Sum-rule bounds on the Van Vleck susceptibility of BeS

BeS has a bond of 1.75 Å, with z pointing from Be to S. Ĥ is the Coulomb Hamiltonian of 8 electrons (12 more are frozen) in 8 orbitals: 5σ² 6σ² 2π⁴ of Hartree–Fock (RHF) in aug-cc-pVDZ, and the 4 virtual combinations spanning their coupled response to a magnetic field along x. Its rounded integrals define a finite-basis problem, not the continuum one. Energies are in Eh, with totals counted from E(RHF) = −412.130 Eh. The Fock levels are 5σ −0.861 (76% on S), 6σ −0.417 (83% on S), 2π −0.336 (79% on S), v₁ 0.033 (97% on Be), v₂ 0.195 (77% on Be), v₃ 0.478 and v₄ 0.525. Percentages are uncertified weights of orbitals on atoms and, below, of vectors in excitations i → a of the RHF determinant (only the largest are listed).

ψ is the lowest of 480 ¹A₁ states (in C₂v). An excited state n, at ω above it, has strength s = |⟨n|L_x|ψ⟩|², with the electrons' angular momentum taken about the centre of nuclear charge. Bound ξ_xx = ½Σs/ω in atomic units, from the sums m_k = Σsωᵏ, which are expectation values in ψ, and a sharp floor under ω. Bounds are rounded outwards. Widths are taken from the printed bounds; other table entries, intermediate steps and diagnostics use unrounded values.

L_x takes ψ into 444 excited ¹B₂ states, as 48% 6σ → v₂, 18% 2π → v₁ and 16% 2π → v₃. The lowest (94% 2π → v₁) has ω ≥ Δ = 0.124. Both ψ and Δ come from an untimed diagonalization, and are then verified. The sums are m₀ = 0.935010, m₁ = 0.416095, m₂ = 0.255826 and m₃ = 0.205668. Putting every ω at Δ gives Unsöld's ξ_xx ≤ ½m₀/Δ = 0.46751/0.124 ≈ 3.78. The mean is a₁ = m₁/m₀ = 0.44502, so by convexity ξ_xx ≥ 0.46751/0.44502 ≈ 1.05. With the variance b₁² = m₂/m₀ − a₁² ≈ 0.07557, the worst case is a 2×2 matrix with elements a₁, b₁ and a* that has one level at Δ. That needs a* = 0.124 + 0.07557/(0.44502 − 0.124) ≈ 0.3594, so ξ_xx ≤ 0.46751/(0.44502 − 0.07557/0.3594) ≈ 2.00. From m₃ the true element is a₂ ≈ 0.8545, and 0.46751/(0.44502 − 0.07557/0.8545) ≈ 1.31 is a lower bound again. In general the sums through m_2k fix k Lanczos steps, and ξ_xx = ½m₀/(a₁ − b₁²/(a₂ − b₂²/…)). As the derivatives of 1/ω alternate in sign, this is too low when cut off after a_k (Gauss), and too high when closed by the a* that puts a pole at Δ (Radau):
k | a_k | b_k | a* | ξ_xx ≥ | ≤ | width/middle
1 | 0.4450 | 0.2749 | 0.3594 | 1.05 | 2.00 | 62%
2 | 0.8545 | 0.4324 | 0.5017 | 1.31 | 1.63 | 22%
3 | 1.054 | 0.6737 | 0.9454 | 1.40 | 1.55 | 10%
4 | 1.351 | 0.6424 | 1.143 | 1.470 | 1.532 | 4.1%
5 | 1.872 | 0.9836 | 1.450 | 1.498 | 1.527 | 1.9%
6 | 2.031 | 1.096 | 2.194 | 1.513 | 1.525 | 0.79%
7 | 2.865 | 1.174 | 2.175 | 1.5211 | 1.5246 | 0.23%
8 | 3.105 | 1.349 | 2.082 | 1.5232 | 1.5245 | 0.085%
9 | 3.357 | 1.469 | 1.817 | 1.52386 | 1.52440 | 0.035%

The 9 steps take 1 ms. At k = 2, Gauss puts the rounded strengths 0.7468 at 0.307 and 0.1883 at 0.993, and Radau 0.2252 at 0.124, 0.6300 at 0.462 and 0.0797 at 1.215. The uncertified spectrum's main lines are 0.153 at 0.125 (94% 2π → v₁), 0.474 at 0.344 (94% 6σ → v₂) and 0.137 at 0.580 (79% 2π → v₃). Radau's pole at Δ gives 56% of its bound, and the real level 40% of ξ_xx. The upper side has 32% of the unrounded slack.

For comparison, coupled Hartree–Fock with all electrons and all of aug-cc-pVDZ gives ξ_xx = 2.26 (uncertified).